A Delsarte–Yudin test of the 4-element subsets of 9 objects as a ground state of exp(−r²) on S⁷

N = 126 classical particles lie on the unit sphere in ℝ⁸, and r is the chord between two. The energy E sums exp(−r²) over all 7875 pairs, and E₀ is its minimum. The candidate is the vectors in ℝ⁹ with 4 entries 5 and 5 entries −4, normalized, in the hyperplane of zero sum.

Bounds are rounded outwards (lower ones down, upper ones up). Unlike other decimals, differences from a bound (also as percentages) use its printed value.

Each has squared length 180. Moving j of the positive entries, in C(4, j) C(5, j) ways, lowers the dot product by 81j, so the inner product of the unit vectors is 1 − (9/20)j.

With t = x·y = 1 − r²/2, a pair has f(t) = exp(2t − 2). The zonal polynomials of S⁷ are P₁ = t, P₂ = (8t² − 1)/7, P₃ = (10t³ − 3t)/7, P₄ = (40t⁴ − 20t² + 1)/21, P₅ = (56t⁵ − 40t³ + 5t)/21, P₆ = (896t⁶ − 840t⁴ + 180t² − 5)/231, … Decimals are calculated from unrounded values, and then rounded.
t | partners n | f | P₂ | P₃ | P₄ | P₅
−4/5 | 5 | 0.02732372 | 103/175 | −68/175 | 191/875 | −1948/21875
−7/20 | 40 | 0.06720551 | −1/350 | 71/800 | −1133/28000 | −6269/400000
1/10 | 60 | 0.1652989 | −23/175 | −29/700 | 67/1750 | 1919/87500
11/20 | 20 | 0.4065697 | 71/350 | 11/5600 | −1853/28000 | −0.051743
So E/N = ½ Σ n f = 10.43708. The candidate's structure factors S_k = 1 + Σ n P_k are S₁ = 0, S₂ = 0, S₃ = 9/56, S₄ = 81/56, S₅ = 29241/140000, S₆ = 27441/27500, so it's a 2-design. Any configuration's S_k are sums of squares, and for h = Σ c_k P_k,
2E/N = 126c₀ − h(1) + Σ n (f − h) + Σ_(k≥1) c_k S_k.
A bound needs h ≤ f and c₁, c₂, … ≥ 0.

Interpolating f at its own −4/5, −4/5, −7/20, −7/20, 1/10, 1/10, 11/20, 11/20 gives Newton coefficients 0.02732372, 0.05464744, 0.07550835, 0.05830158, 0.03889517, 0.01862451, 0.008157133, 0.002831347, and h = 0.1727454 + 0.3295272 P₁ + 0.2792156 P₂ + 0.1454549 P₃ + 0.05350146 P₄ + 0.01494128 P₅ + 0.003234444 P₆ + 0.0004866378 P₇. It proves E₀/N ≥ 10.3834, and misses the candidate by (c₃S₃ + c₄S₄ + c₅S₅ + c₆S₆ + c₇S₇)/2 ≈ 0.0537.

In an ideal 5-design, the 125 partners would have Σt = −1, Σt² = 59/4, Σt³ = −1, Σt⁴ = 149/40, Σt⁵ = −1. Gauss quadrature puts them at the roots of 410t³ + 140t² − 95t − 14, that is at −0.6248, −0.1317, 0.415, with weights 15.99, 66.3, 42.7. Let h touch f nearby. The divided differences of f at −2/3, −2/3, 0, 0, 1/3, 1/3 are
order 0: 0.03567399, 0.03567399, 0.1353353, 0.1353353, 0.2635971, 0.2635971
order 1: 0.07134799, 0.1494919, 0.2706706, 0.3847856, 0.5271943
order 2: 0.1172159, 0.1817679, 0.342345, 0.4272261
order 3: 0.09682804, 0.160577, 0.2546434
order 4: 0.06374901, 0.09406637
order 5: 0.03031736
Newton's products expand as
t + 2/3 = 2/3 + P₁
(t + 2/3)² = 41/72 + (4/3) P₁ + (7/8) P₂
(t + 2/3)²t = 1/6 + (67/90) P₁ + (7/6) P₂ + (7/10) P₃
(t + 2/3)²t² = 67/720 + (2/5) P₁ + (119/144) P₂ + (14/15) P₃ + (21/40) P₄
(t + 2/3)²t²(t − 1/3) = 41/2160 + (1/8) P₁ + (133/432) P₂ + (1/2) P₃ + (21/40) P₄ + (3/8) P₅
So h = 0.1726329 + 0.3290083 P₁ + 0.2775453 P₂ + 0.1424374 P₃ + 0.04938485 P₄ + 0.01136901 P₅. The slack f − h = (t + 2/3)²t²(t − 1/3)² f⁽⁶⁾(ξ)/720 is nonnegative, like every derivative of f. Hence E₀/N ≥ (126c₀ − h(1))/2 ≈ (126 × 0.1726329 − 0.982378)/2, and
10.3846 ≤ E₀/N ≤ 10.4371.

These bounds differ by 0.0525, which is 15% of the 0.360 saved over random positions. Of the slack, 0.6% comes from t = −4/5, 2.0% from t = −7/20, 0.2% from t = 1/10, 4.9% from t = 11/20, 21.8% from S₃, 68.2% from S₄ and 2.3% from S₅. The candidate is not a ground state: numerical descent reaches a verified E/N ≤ 10.3870, which is below the candidate's E/N by 0.0501, or 95% of the gap. So 10.3846 ≤ E₀/N ≤ 10.3870.

Lower degrees give 8.3 (degree 1, contacts at −0.008), 9.55 (degree 2, contacts at −1, 0.111), 10.30 (degree 3, contacts at −0.374, 0.314) and 10.371 (degree 4, contacts at −1, −0.271, 0.369).